Three-index conditions on a few orbitals: quartet ZnB, (5e, 8o)

The bond length is set to 1.92 Å. H is the Coulomb Hamiltonian of 5 electrons in the 8 natural orbitals of a ⁴A₂ CASSCF/cc-pVDZ solution, with 15 inner orbitals (8 a₁, 1 a₂, 3 b₁, 3 b₂) kept full. This finite model is defined by its integrals in double precision, and its lower bounds say nothing about the continuum.

Orbitals (C2v labels; main atomic weights):
1 (a₁): σ; B 2s 57%, Zn 4s 36%
2 (a₁): mixed σ; B 2s 37%, Zn 4s 35%
3 (b₁), 4 (b₂): π; B 2p 84%, Zn 4p 16%
5 (a₁): σ*; B 2p 65%, Zn 4s 24%
6 (b₁), 7 (b₂): π*; Zn 4p 77%, B 2p 16%
8 (a₁): σ on Zn; Zn 4p 74%, non-valence 12%

The determinant Φ with occupations |21110000⟩ and unpaired spins up lies at −1802.3300 hartree. E is H's lowest quartet eigenvalue, in millihartree (mEh) from there, and −E will be called the correlation energy. On which orbitals must T1 and T2′ be imposed to mend the DQG lower bound?

Energy bounds are rounded outwards (lower ones down, upper ones up). The gaps and percentages that follow come from the printed numbers.

⟨H⟩ is linear in the one- and two-electron density matrices (the moments), so its minimum under conditions that every state obeys is a lower bound, here certified in interval arithmetic. The minimizing moments are called the optimum. With annihilators a, occupations n = a†a and their total N, ⟨B†B⟩ ≥ 0 for any linear combination B of monomials aa (D), a†a† (Q) or a†a (G). For aaa (T1) or a†aa (T2), the three-electron terms cancel in ⟨B†B + BB†⟩ ≥ 0. T2′ is ⟨B†B + CC†⟩ ≥ 0, where C is of type a†aa and B adds single annihilators to it. With S_z = S = 3/2, the sum rules are ⟨X(N↑ − 4)⟩ = ⟨X(N↓ − 1)⟩ = ⟨XS₊⟩ = 0 for X = 1 or a†a.

Full CI (144 ⁴A₂ functions) gives a state Ψ with the leading weights |21110000⟩ 0.918, |11111000⟩ 0.020, |01112000⟩ 0.0085, |12010100⟩ 0.0064, |12100010⟩ 0.0064, |21000110⟩ 0.0056 and occupations 1.923, 0.990, 0.982, 0.982, 0.054, 0.030, 0.030, 0.010. Ψ proves E ≤ −61.8873 and is numerically exact, so a lower bound's gap to that is its own slack. DQG gives E ≥ −64.92 in 0.6 s, a gap of 3.0327 mEh, or 4.9% of the correlation energy.

Restricted to k orbitals, T1 and T2′ are matrices with one row for each operator, or C(2k,3) + 2k C(2k,2) + 2k rows. The DQG optimum, with (uncertified) occupations 1.914, 0.994, 0.974, 0.974, 0.066, 0.032, 0.032, 0.013, violates them by over 10⁻⁵ on 2 of the 28 pairs, 14 of the 56 triples and 42 of the 70 quadruples of orbitals. An eigenvalue is the least value of a condition's mean square over B with coefficients of norm 1. Each line below adds the conditions on one of the most violated sets to DQG, or on all sets of a size at once, as separate matrices.
orbitals | rows | lowest eigenvalue | E ≥ | DQG gap closed
{3,6} | 32 | −0.0031 | −64.83 | 3.0%
{4,7} | 32 | −0.0031 | −64.83 | 3.0%
{1,2,5} | 116 | −0.0036 | −64.87 | 1.6%
{3,6,8} | 116 | −0.0031 | −64.83 | 3.0%
{4,7,8} | 116 | −0.0031 | −64.83 | 3.0%
{1,2,5,8} | 288 | −0.0052 | −64.65 | 8.9%
{1,2,3,5} | 288 | −0.0036 | −64.87 | 1.6%
{1,2,4,5} | 288 | −0.0036 | −64.87 | 1.6%
{1,2,5,6} | 288 | −0.0036 | −64.87 | 1.6%
all pairs | 896 | – | −64.68 | 7.9%
all triples | 6496 | – | −64.66 | 8.6%

Now grow the best of those quadruples, 1 [σ], 2 [mixed σ], 5 [σ*] and 8 [σ on Zn], by adding each time the orbital that exposes the lowest eigenvalue. The DQG optimum violates T1 on the set. For B = a₈↑a₅↑a₁↑ (braces are anticommutators), {B†, B} = n₁↑n₅↑n₈↑ + (1−n₁↑)(1−n₅↑)(1−n₈↑) = 1 − n₁↑ − n₅↑ − n₈↑ + n₁↑n₅↑ + n₁↑n₈↑ + n₅↑n₈↑ has the mean 0.0023 in Ψ, but −0.0004 in that optimum.
The DQG optimum violates T2′ on the set. Take B₁ = a†₅↓a₂↑a₁↑ and B₂ = a†₁↓a₅↑a₂↑.
rounded mean of | Ψ | DQG
{B₁†, B₁} = n₁↑n₂↑(1−n₅↓) + (1−n₁↑)(1−n₂↑)n₅↓ = n₅↓ + n₁↑n₂↑ − n₁↑n₅↓ − n₂↑n₅↓ | 0.9414 | 0.9454
{B₂†, B₂} = (1−n₁↓)n₂↑n₅↑ + n₁↓(1−n₂↑)(1−n₅↑) | 0.0099 | 0.0052
{B₁†, B₂} = [n₂↑ + (1−n₂↑)]a†₁↑a†₁↓a₅↓a₅↑ = a†₁↑a†₁↓a₅↓a₅↑ | −0.0894 | −0.0895
In the last column the cross term's size exceeds the Cauchy–Schwarz limit √(0.9454×0.0052) = 0.0701. For B = B₁ + 8B₂, ⟨B†B + BB†⟩ = 0.9454 + 64×0.0052 − 16×0.0895 = −0.1538, against 0.1446 in Ψ. With 288 rows on {1,2,5,8} (0.9 s), E ≥ −64.65: 8.9% of the DQG gap is closed.

Adding orbital 3, 4, 6 or 7 would expose an eigenvalue of −0.00042, −0.00042, −0.00070 or −0.00070, so 6 [π*] is next. With 580 rows on {1,2,5,6,8} (1.2 s), E ≥ −64.55: 12% of the DQG gap is closed.

Adding orbital 3, 4 or 7 would expose an eigenvalue of −0.0044, −0.00069 or −0.0010, so 3 [π] is next. The previous optimum violates T1 on the enlarged set. Take B₁ = a₈↑a₅↑a₁↑ and B₂ = a₆↑a₅↑a₃↑.
rounded mean of | Ψ | optimum
{B₁†, B₁} = n₁↑n₅↑n₈↑ + (1−n₁↑)(1−n₅↑)(1−n₈↑) = 1 − n₁↑ − n₅↑ − n₈↑ + n₁↑n₅↑ + n₁↑n₈↑ + n₅↑n₈↑ | 0.0023 | 0.0010
{B₂†, B₂} = n₃↑n₅↑n₆↑ + (1−n₃↑)(1−n₅↑)(1−n₆↑) | 0.0006 | −0.0002
{B₁†, B₂} = [n₅↑ + (1−n₅↑)]a†₁↑a†₈↑a₆↑a₃↑ = a†₁↑a†₈↑a₆↑a₃↑ | 0.0008 | 0.0011
The last column's −0.0002 for B₂ is already impossible, and the cross term makes it worse. For B = B₁ − B₂, ⟨B†B + BB†⟩ = 0.0010 − 0.0002 − 2×0.0011 = −0.0014, against 0.0013 in Ψ.
The previous optimum violates T2′ on the enlarged set. For B = a†₃↓a₆↑a₃↑, {B†, B} = n₃↑(1−n₃↓)n₆↑ + (1−n₃↑)n₃↓(1−n₆↑) = n₃↓ − n₃↑n₃↓ + n₃↑n₆↑ − n₃↓n₆↑ has the mean 0.0013 in Ψ, but −0.0019 in that optimum. With 1,024 rows on {1,2,3,5,6,8} (2.8 s), E ≥ −63.96: 32% of the DQG gap is closed.

Adding orbital 4 or 7 would expose an eigenvalue of −0.0020 or −0.00097, so 4 [π] is next. With 1,652 rows on {1,2,3,4,5,6,8} (3.6 s), E ≥ −63.657: 42% of the DQG gap is closed.

Orbital 7 [π*] comes last. The previous optimum violates T1 on the enlarged set. For B = a₇↑a₄↑a₁↓, {B†, B} = n₁↓n₄↑n₇↑ + (1−n₁↓)(1−n₄↑)(1−n₇↑) = 1 − n₁↓ − n₄↑ − n₇↑ + n₁↓n₄↑ + n₁↓n₇↑ + n₄↑n₇↑ has the mean 0.0006 in Ψ, but −0.0008 in that optimum.
The previous optimum violates T2′ on the enlarged set. For B = a†₄↓a₇↑a₄↑, {B†, B} = n₄↑(1−n₄↓)n₇↑ + (1−n₄↑)n₄↓(1−n₇↑) = n₄↓ − n₄↑n₄↓ + n₄↑n₇↑ − n₄↓n₇↑ has the mean 0.0013 in Ψ, but −0.0015 in that optimum. With 2,496 rows on {1,2,3,4,5,6,7,8} (8.5 s), E ≥ −61.9498: 98% of the DQG gap is closed, and 0.0625 mEh (0.10% of the correlation energy) is left.